Combining N-representability conditions on a budget: the valence electrons of MnH⁺ at 4.25 Å

MnH⁺, with its nuclei 4.25 Å apart along z. We keep 7 electrons in 7 localized ROHF/def2-SVP orbitals of the quartet, and freeze the other 18. Filled in the mean field: 1 = dyz(Mn), 2 = d(Mn). Half filled: 3 = dxz(Mn), 4 = s(H), 5 = dxy(Mn). Empty: 6 = s(Mn), 7 = d′(Mn).

H = Σ h_pq E_pq + ½ Σ (pq|rs)(E_pq E_rs − δ_qr E_ps), where E_pq = a_p†a_q + b_p†b_q, and a and b annihilate up and down electrons. Our bounds are for this finite model, defined by these rounded integrals, with h_pq = h_qp, (pq|rs) = (qp|rs) = (rs|pq) and all others zero. All energies are in millihartree.
h11 = −4436, h22 = −4403, h33 = −4451, h44 = −1373, h55 = −4449, h66 = −2401, h77 = −4507, h24 = −13, h26 = −62, h27 = 1, h46 = −28, h47 = −8, h67 = −1
(11|11) = 806, (11|22) = 729, (11|33) = 748, (11|44) = 125, (11|55) = 748, (11|66) = 353, (11|77) = 788, (22|22) = 791, (22|33) = 759, (22|44) = 124, (22|55) = 759, (22|66) = 352, (22|77) = 744, (33|33) = 813, (33|44) = 125, (33|55) = 751, (33|66) = 353, (33|77) = 764, (44|44) = 624, (44|55) = 124, (44|66) = 125, (44|77) = 125, (55|55) = 813, (55|66) = 353, (55|77) = 764, (66|66) = 275, (66|77) = 354, (77|77) = 841
(12|12) = 35, (13|13) = 31, (15|15) = 31, (16|16) = 8, (17|17) = 17, (23|23) = 21, (25|25) = 21, (26|26) = 9, (27|27) = 36, (35|35) = 31, (36|36) = 8, (37|37) = 32, (46|46) = 1, (56|56) = 8, (57|57) = 32, (67|67) = 8
(11|24) = 3, (11|26) = 8, (11|46) = 5, (11|47) = 1, (22|24) = 3, (22|26) = 17, (22|46) = 5, (22|47) = 1, (33|24) = 3, (33|26) = 14, (33|27) = −16, (33|46) = 5, (33|47) = 1, (33|67) = 1, (44|24) = −1, (44|26) = −1, (44|27) = −1, (44|46) = −19, (44|47) = −3, (44|67) = 2, (55|24) = 3, (55|26) = 14, (55|27) = 16, (55|46) = 5, (55|47) = 1, (55|67) = −2, (66|24) = 1, (66|26) = 3, (66|46) = 4, (66|47) = 1, (77|24) = 3, (77|26) = 9, (77|46) = 5, (77|47) = 1
(12|16) = −2, (12|35) = −16, (13|25) = 8, (13|56) = 3, (13|57) = −14, (15|23) = 8, (15|36) = 3, (15|37) = 14, (16|35) = 2, (23|36) = 2, (23|37) = 8, (25|56) = 2, (25|57) = −8, (27|67) = −2, (36|37) = 3, (56|57) = −3

What is the best lower bound on the energy E of the lowest quartet that we can find, if the conditions that we add to P, Q and G may cost 3000 in all? The variational 2-RDM (two-electron reduced density matrix) lower bound, or bootstrap, is a semidefinite program. Its unknowns are the one- and two-body moments (expectation values), and it minimizes ⟨H⟩ under conditions that the true state meets. The moments that it finds, the minimizer, need not be those of any state. They can be taken real, and averaged over spin rotations and the changes of orbitals' signs that leave H unchanged. For an open shell, averaging over rotations makes the program smaller but the bound weaker. We start with the sum rules ⟨N⟩ = 7, ⟨E_pq N⟩ = 7⟨E_pq⟩ and ⟨S²⟩ = 15/4, and with ⟨O†O⟩ ≥ 0 for every O that removes two electrons (the P condition), adds two (Q) or moves one (G).

For orbital 1, say, α1 = a1†a1, β1 = b1†b1, n1 = E11, q1 = n1 − 1, S1 is its spin, and s1 projects on single occupation. A configuration lists the number of electrons in each orbital. The upper bound comes from a trial state, here the lowest quartet eigenvector, at −16233.608. Its main configurations, with their weights rounded down, are 1111111 98.8%, 1211101 0.98%, 1011121 0.13%. Numbers are computed in floating point unless they are called proved. Proved bounds are rounded outwards. Unproved energies and gains can be off by 1 in their last digit, as we round them so that they add up. Working uses the printed numbers, an expectation value given without working uses the unrounded moments, and a 0 may be a small number rounded.

P, Q and G give −16279.492, which leaves a gap of 45.884. We show a few of the moments, rounded, in units of 10⁻³. We mostly pick ones that differ a lot from the trial state's, or that a test below depends on.
moment | meaning | trial state | minimizer
q6 | excess electrons in s(Mn) | −9 | −557
s4 | s(H) singly occupied | 1000 | 968
q4q6 | excess electrons in s(H) times excess electrons in s(Mn) | 0 | −79
S1·S6 | spin correlation of dyz(Mn) and s(Mn) | −348 | 84
S2·S6 | spin correlation of d(Mn) and s(Mn) | −342 | 94
S4·S6 | spin correlation of s(H) and s(Mn) | 247 | −155
E72 | an electron from d(Mn) to d′(Mn) | 0 | −1
Against the trial state, the minimizer changes the terms of H that move no electrons by −29.61. Among the others, it saves most on moving an electron from d(Mn) to d′(Mn) (−4.94), then two electrons from dyz(Mn) and dxz(Mn) to d(Mn) and dxy(Mn) (−2.19), then two electrons from dyz(Mn) and dxy(Mn) to dxz(Mn) and d′(Mn) (−1.91).

Erdahl's T1 condition is ⟨O†O + OO†⟩ ≥ 0 for any sum O of products of three annihilators. The three-body terms cancel. T2 is like T1, but for products of a creator followed by two annihilators. The negative eigenvalues of the whole T1 matrix, over spin orbitals, add up to −1271 in those units, with most weight on products of the orbitals 116 (8%), 446 (7%), 136 (6%) and 126 (6%). Those of T2 add up to −7584, led by 4†47 (7%), 4†24 (7%), 4†14 (6%) and 4†34 (6%).

To find the numbered tests, we scan thousands of simple inequalities at the minimizer, and pick a few that it breaks, favouring short ones with a large estimated gain.

(1) X = −q4 − q6, or 2 less the electrons in s(H) and s(Mn), takes integer values, so X² ≥ X.
⟨X⟩ = ⟨−q4 − q6⟩ = −(−16) − (−557) = 573
⟨X²⟩ = ⟨2 − s4 − s6 + 2 q4q6⟩ = 2000 − 968 − 440 + 2(−79) = 434
⟨½X(X − 1)⟩ = ½(434) − ½(573) = −69.5, which is impossible. The trial state gives 1.4.

(2) X = −2 q4 − q6 takes integer values, so X² ≥ X.
⟨X⟩ = ⟨−2 q4 − q6⟩ = −2(−16) − (−557) = 589
⟨X²⟩ = ⟨5 − 4 s4 − s6 + 4 q4q6⟩ = 5000 − 4(968) − 440 + 4(−79) = 372
⟨½X(X − 1)⟩ = ½(372) − ½(589) = −108.5, which is impossible. The trial state gives 1.6.

(3) X = α4 + β4 + α6 − 1 takes integer values, so X(X − 1) ≥ 0.
⟨½X(X − 1)⟩ = ⟨1 − α4 − β4 − α6 + α4β4 + α4α6 + β4α6⟩ = 1000 − 492 − 492 − 222 + 8 + 36 + 139 = −23, which is impossible. The trial state gives 0.1.

(4) While s(H) holds one electron, the other orbitals have spin 1 or 2, to make 3/2 in all. Then S4·S = ½(S² + S4² − (S − S4)²) is 5/4 or −¾. So S4·S ≥ −¾ s4.
⟨S4·S⟩ = ⟨¾ s4 + S1·S4 + S2·S4 + S3·S4 + S4·S5 + S4·S6 + S4·S7⟩ = ¾(968) + (−454) + (−455) + (−420) + (−434) + (−155) + (−456) = −1648
⟨¾ s4 + S4·S⟩ = ¾(968) + (−1648) = −922, which is impossible. The trial state gives 0.

T2′ extends T2 by letting each of its two squares add its own single annihilators, on any of the same orbitals, to O. Braces limit O to some orbitals. Three sets in braces give the orbitals for each of O's three factors. Doublet or quartet limits O to that spin.
A condition's cost is its number of Lagrange multipliers: one for an equation or inequality, and r(r + 1)/2 for each spin block with r rows, which makes 3724 for P, Q and G. Its least eigenvalue is that of its matrix at the current minimizer, in the moments' units, with a row for each distinct product of operators. Its gain is the rise in the bound when we add it and solve again.
These are the candidates, each tried on its own. Some come from the tests. The others are of types drawn at random, with any orbitals picked from many choices for a large estimated gain, at this minimizer or at the one with another candidate added.
condition | cost | least eigenvalue | gain
(a) (4) for every choice of orbitals | 7 | – | 13.774
(b) (3) for every choice of orbitals | 42 | – | 11.277
(c) T2′ on {4,6,7} | 606 | −72 | 0.370
(d) T2 on {4,6,7}†{2,6}{2,3,5} | 681 | −34 | 0.177
(e) T1 on {1,3,4,5,6} | 875 | −52 | 11.330
(f) T1 on {1,2,3,5,6} | 875 | −54 | 0.937
(g) T1 on {2,3,4,6,7} | 875 | −51 | 11.796
(h) quartet T2 on {1,2,4,5,7} | 1275 | −116 | 1.880

Do the gains add? We try some pairs.
conditions | cost | sum of their gains | gain together
(b) and (d) | 723 | 11.454 | 11.282
(b) and (e) | 917 | 22.607 | 11.348
(b) and (f) | 917 | 12.214 | 11.366
(b) and (g) | 917 | 23.073 | 12.159
(b) and (h) | 1317 | 13.157 | 13.103
(c) and (g) | 1481 | 12.166 | 11.796
(d) and (e) | 1556 | 11.507 | 11.338
(d) and (f) | 1556 | 1.114 | 0.945
(e) and (g) | 1750 | 23.126 | 12.185
(f) and (g) | 1750 | 12.733 | 12.215
(f) and (h) | 2150 | 2.817 | 2.974
(g) and (h) | 2150 | 13.676 | 14.075
Of these pairs, (b) and (e) overlap most, by 11.259. (g) and (h) help each other most, by 0.399.

These are all the combinations that fit the budget and leave no room for another candidate.
conditions | cost | sum of their gains | gain together
(a), (b), (c), (d) and (e) | 2211 | 36.928 | 24.532
(a), (b), (c), (d) and (f) | 2211 | 26.535 | 24.594
(a), (b), (c), (d) and (g) | 2211 | 37.394 | 25.519
(a), (b), (c), (d) and (h) | 2611 | 27.478 | 24.424
(a), (b), (c), (e) and (f) | 2405 | 37.688 | 24.675
(a), (b), (c), (e) and (g) | 2405 | 48.547 | 25.538
(a), (b), (c), (e) and (h) | 2805 | 38.631 | 24.520
(a), (b), (c), (f) and (g) | 2405 | 38.154 | 25.720
(a), (b), (c), (f) and (h) | 2805 | 28.238 | 24.603
(a), (b), (c), (g) and (h) | 2805 | 39.097 | 25.521
(a), (b), (d), (e) and (f) | 2480 | 37.495 | 24.645
(a), (b), (d), (e) and (g) | 2480 | 48.354 | 25.478
(a), (b), (d), (e) and (h) | 2880 | 38.438 | 24.520
(a), (b), (d), (f) and (g) | 2480 | 37.961 | 25.668
(a), (b), (d), (f) and (h) | 2880 | 28.045 | 24.598
(a), (b), (d), (g) and (h) | 2880 | 38.904 | 25.461
(a), (b), (e), (f) and (g) | 2674 | 49.114 | 25.669
We keep (a), (b), (c), (f) and (g). Adding up the separate gains would have chosen (a), (b), (e), (f) and (g), and lost 0.051.

The gap is now 20.164. What is still wrong with the minimizer?
moment | meaning | trial state | minimizer
q1 | excess electrons in dyz(Mn) | 0 | 181
q6 | excess electrons in s(Mn) | −9 | −762
s6 | s(Mn) singly occupied | 989 | 237
q1q7 | excess electrons in dyz(Mn) times excess electrons in d′(Mn) | 0 | −98
E72 | an electron from d(Mn) to d′(Mn) | 0 | −1
Against the trial state, the minimizer changes the terms of H that move no electrons by +0.09. Among the others, it saves most on moving an electron from d(Mn) to d′(Mn) (−6.01), then two electrons from d(Mn) and dxz(Mn) to dyz(Mn) and dxy(Mn) (−3.08), then two electrons from dyz(Mn) and dxz(Mn) to d(Mn) and dxy(Mn) (−2.96).

The negative eigenvalues of T1 add up to −416, led by 457 (34%), 147 (9%), 156 (9%) and 245 (6%). Those of T2 add up to −4531, led by 4†47 (5%), 4†24 (4%), 5†47 (4%) and 7†45 (4%).

(5) X = q1 + q7, the electrons in dyz(Mn) and d′(Mn) less 2, takes integer values, so X² ≥ X.
⟨X⟩ = ⟨q1 + q7⟩ = 181 + 135 = 316
⟨X²⟩ = ⟨2 − s1 − s7 + 2 q1q7⟩ = 2000 − 818 − 864 + 2(−98) = 122
⟨½X(X − 1)⟩ = ½(122) − ½(316) = −97, which is impossible. The trial state gives 0.

Leaving out each addition in turn would lose 13.498, 0.000, 0.052, 0.205 and 1.135. So (3) for every choice of orbitals could now be dropped. For comparison, P, Q and G would leave 33.014 with all of T1 at a cost of 6958, or 21.979 with all of T2′ at a cost of 74781.

For the member of the multiplet with Sz = S, which S₊ annihilates, instead of the average over rotations, P, Q and G alone would cost 10675 and leave an energy gap of 24.275.

For the conditions that we kept, the Lagrange multipliers write H as a constant plus terms with nonnegative expectation values (a sum-of-squares certificate, too long to print). Rounding them and the trial state, checking in exact arithmetic and rounding the result outwards proves −16253.773 ≤ E ≤ −16233.607.
Evaluating the certificate in the trial state shows where the remaining gap is, rounded so as to add up: 0.021 in P, 0.188 in Q, 18.143 in G, 1.649 in T2′ on {4,6,7}, 0.052 in T1 on {1,2,3,5,6} and 0.111 in T1 on {2,3,4,6,7}. The other conditions have under 0.001 each.